Bounds from closed walks for the Hubbard model on the sodalite net at n = 1

Spin-½ electrons move on an infinite three-dimensional lattice with sites A, B, C, D, E and F in each cell. Each cell's bonds, with the far end's cell offset in brackets, are A–B, A–C, B–D, C–E, D–F, E–F, A–E(1,0,0), B–F(1,0,0), C–B(0,1,0), E–D(0,1,0), D–A(0,0,1), F–C(0,0,1). Each site has four bonds.

  H = −Σ_bonds t T_ij + Σ_sites U d_i,

with T_ij = Σ_σ (c†_iσ c_jσ + h.c.), n_i = n_i↑ + n_i↓ and d_i = n_i↑ n_i↓. Here t = 1 and U = 6. There is n = 1 electron per site, and e is the ground-state energy per site. What do closed walks prove about e and ⟨d⟩?

Bounds are rounded outwards (lower ones down, upper ones up). Gaps come from the printed bounds.

The Langer–Mattis bound. The lattice is bipartite, so averaging over particle–hole conjugation makes every ⟨n_iσ⟩ = ½. Then b_iσ = (2n_i,−σ − 1)c_iσ has {b, b†} = 1 and ⟨{c, b†}⟩ = 0, so c and b obey Pauli's principle as two orbitals would. Since d = (c†b + b†c)/4 + n_σ/2, H is quadratic in them apart from U/4 per site, and a level ε of the hopping matrix gives the block [[ε, 0.75], [0.75, 0]] for each spin. Filling the negative levels gives
  e ≥ 1.5 − avg √(ε² + 2.25),
where avg is the mean over that matrix's spectrum. The Fermi sea in a staggered magnetic field ±Δ has ⟨d_i⟩ = ¼ − m_i², m_i being its staggered shift of ⟨n_i↑⟩. With |U|m² ≥ 2Δm − Δ²/|U|,
  e ≤ 1.5 + Δ²/6 − avg √(ε² + Δ²).

At wave vector k the levels solve ε⁶ − 12ε⁴ + (4 cos k₁ + 4 cos k₂ + 4 cos k₃ + 4 cos(k₁ + k₂ + k₃))ε³ + (24 − 8 cos(k₁ + k₂) − 8 cos(k₁ + k₃) − 8 cos(k₂ + k₃))ε² − 8 + 2 cos 2k₁ + 8 cos(k₁ + k₂) + 8 cos(k₁ + k₃) − 4 cos(k₁ − k₃) − 4 cos(k₁ − k₂) + 2 cos 2k₂ + 8 cos(k₂ + k₃) − 4 cos(k₂ − k₃) + 2 cos 2k₃ − 4 cos(2k₁ + k₂ + k₃) − 4 cos(k₁ + 2k₂ + k₃) − 4 cos(k₁ + k₂ + 2k₃) + 2 cos(2k₁ + 2k₂ + 2k₃) = 0. Let w count the walks of j steps to each site. Then Σw², averaged over the start, is M_2j = avg ε^2j.
  From A (and likewise B, C, D, E and F), by j:
    1: 1 on D(0,0,−1), B, C, E(1,0,0). Σw² = 4.
    2: 4 on A; 2 on F(0,0,−1), F(1,0,0); 1 on E(0,−1,−1), C(0,−1,0), B(0,0,−1), D, E, B(0,1,0), C(1,0,0), D(1,1,0). Σw² = 32.
    3: 8 on 4 sites; 2 on 12 sites; 1 on 8 sites. Σw² = 312.
    4: 32 on A; 20 on F(0,0,−1), F(1,0,0); 13 on 8 sites; 4 on A(−1,0,−1), A(1,0,1); 3 on 16 sites; 2 on 8 sites; 1 on 8 sites. Σw² = 3392.
    5: 78 on 4 sites; 32 on 4 sites; 30 on 8 sites; 20 on 8 sites; 6 on 4 sites; 5 on 8 sites; 4 on 16 sites; 3 on 16 sites; 1 on 8 sites. Σw² = 39584.
    6: 312 on A; 216 on F(0,0,−1), F(1,0,0); 160 on 8 sites; 68 on A(−1,0,−1), A(1,0,1); 60 on 16 sites; 44 on 4 sites; 40 on 4 sites; 28 on 8 sites; 16 on 4 sites; 8 on 18 sites; 6 on 12 sites; 4 on 32 sites; 1 on 8 sites. Σw² = 485848.
So M_2 = 4, M_4 = 32, M_6 = 312, M_8 = 3392, M_10 = 39584 and M_12 = 485848.

In x = ε², the square root has negative even derivatives and positive odd ones. So Gauss's quadrature overestimates its mean, and Radau's, with an extra node at x = 0, underestimates it.
  One Gauss node, at M_2: e ≥ 1.5 − √(4 + 2.25) ≥ −1.0000.
  One Radau node, at M_4/M_2 = 8 with weight M_2²/M_4 = 0.5, and Δ = 2.5: 1.5 + 25/24 − (0.5) × 2.5 − (0.5)√(8 + 6.25) gives e ≤ −0.5957.
More nodes are zeros of the orthogonal polynomials P_(j+1) = εP_j − a_j P_(j−1), with a_j = 4, 4, 3.5, 4.5, 76/21, 3685/798. Each sum is of weight × square root, and its bound is certified from unrounded values.
  Gauss, to M_6: 2x² − 23x + 28 = 0 at 1.383938 and 10.116062; 0.700409 × 1.906289 + 0.299591 × 3.516541 ≈ 2.388706, so e ≥ −0.8888.
  Radau, to M_8, Δ = 2.5: x² − 16x + 50 = 0 at 4.25834 and 11.74166; 0.36000 × 2.50000 + 0.46967 × 3.24166 + 0.17033 × 4.24166 ≈ 3.14499, so e ≤ −0.6033.
  Gauss, to M_10: 21x³ − 412x² + 1924x − 1064 = 0 at 0.63711, 6.24242 and 12.73951; 0.52475 × 1.69915 + 0.36767 × 2.91418 + 0.10758 × 3.87163 ≈ 2.37960, so e ≥ −0.8796.
  Radau, to M_12, Δ = 2.5: 266x³ − 6447x² + 44024x − 74894 = 0 at 2.55882, 8.10943 and 13.56859; 0.29522 × 2.50000 + 0.37371 × 2.96797 + 0.26533 × 3.78938 + 0.06574 × 4.45181 ≈ 3.14531, so e ≤ −0.6036.
Walks of 16 steps give −0.8784 ≤ e ≤ −0.6036, and of 24 or 32 steps give −0.8783 ≤ e ≤ −0.6036, in <0.1 s. By Radau's rule the lower formula is at most −0.8782.

Anderson's bound instead spreads one cell of H − μN over equivalent terms of an operator h on the sites A000 B000 C100 E100 F100 D110, numbered from 1, and takes its lowest level over all particle numbers. Sites are named by position, so B100 is site B of cell (1,0,0). The best weights, at μ = 3.05, round to
  h = −1.53(T_12 + T_25)/2 − 6.04(T_14 + T_45)/2 − 4.43(T_34 + T_46)/2 + 5.29(d_1 + d_5)/2 + 2.51 d_2 + (d_3 + d_6)/2 + 27.2 d_4 − 2.74(n_1 + n_5)/2 − 1.31 n_2 − 0.6(n_3 + n_6)/2 − 13.65 n_4.
With 0, 1, 2, … electrons the lowest levels are about 0.00, −15.58, −20.66, −22.23, −23.20, −23.97, −24.179, −24.07, −23.40, −22.53, −21.06, −16.08, −0.60. The proved minimum gives e ≥ [−24.1791 + 3.05 × 6]/6 ≥ −0.9799.
Below, U varies, and the best bounds' gap is relative to |upper bound|.
U | Langer–Mattis | cluster | upper bound | gap
1.5 | −1.3725 | −1.6599 | −1.2864 | 6.7%
3 | −1.1649 | −1.3858 | −0.9777 | 19%
6 | −0.8783 | −0.9799 | −0.6036 | 46%
12 | −0.5661 | −0.5397 | −0.3244 | 66%
24 | −0.3170 | −0.2508 | −0.1654 | 52%
The cluster is better at U = 12 and 24. At large U the two formulas tend to −8/|U| and −4/|U|.

Thus, at U = 6, −0.8783 ≤ e ≤ −0.6036. The lower bound comes from walks of 32 steps, by a separate certificate that is not shown. Since e is concave in U with slope ⟨d⟩, the chord to U = 24 gives ⟨d⟩ ≥ (−0.2508 + 0.6036)/18 ≥ 0.019, and that to U = 1.5 gives ⟨d⟩ ≤ (−0.6036 + 1.3725)/4.5 ≤ 0.171. Uncertified, the 32-step lower bound's slope is 0.076.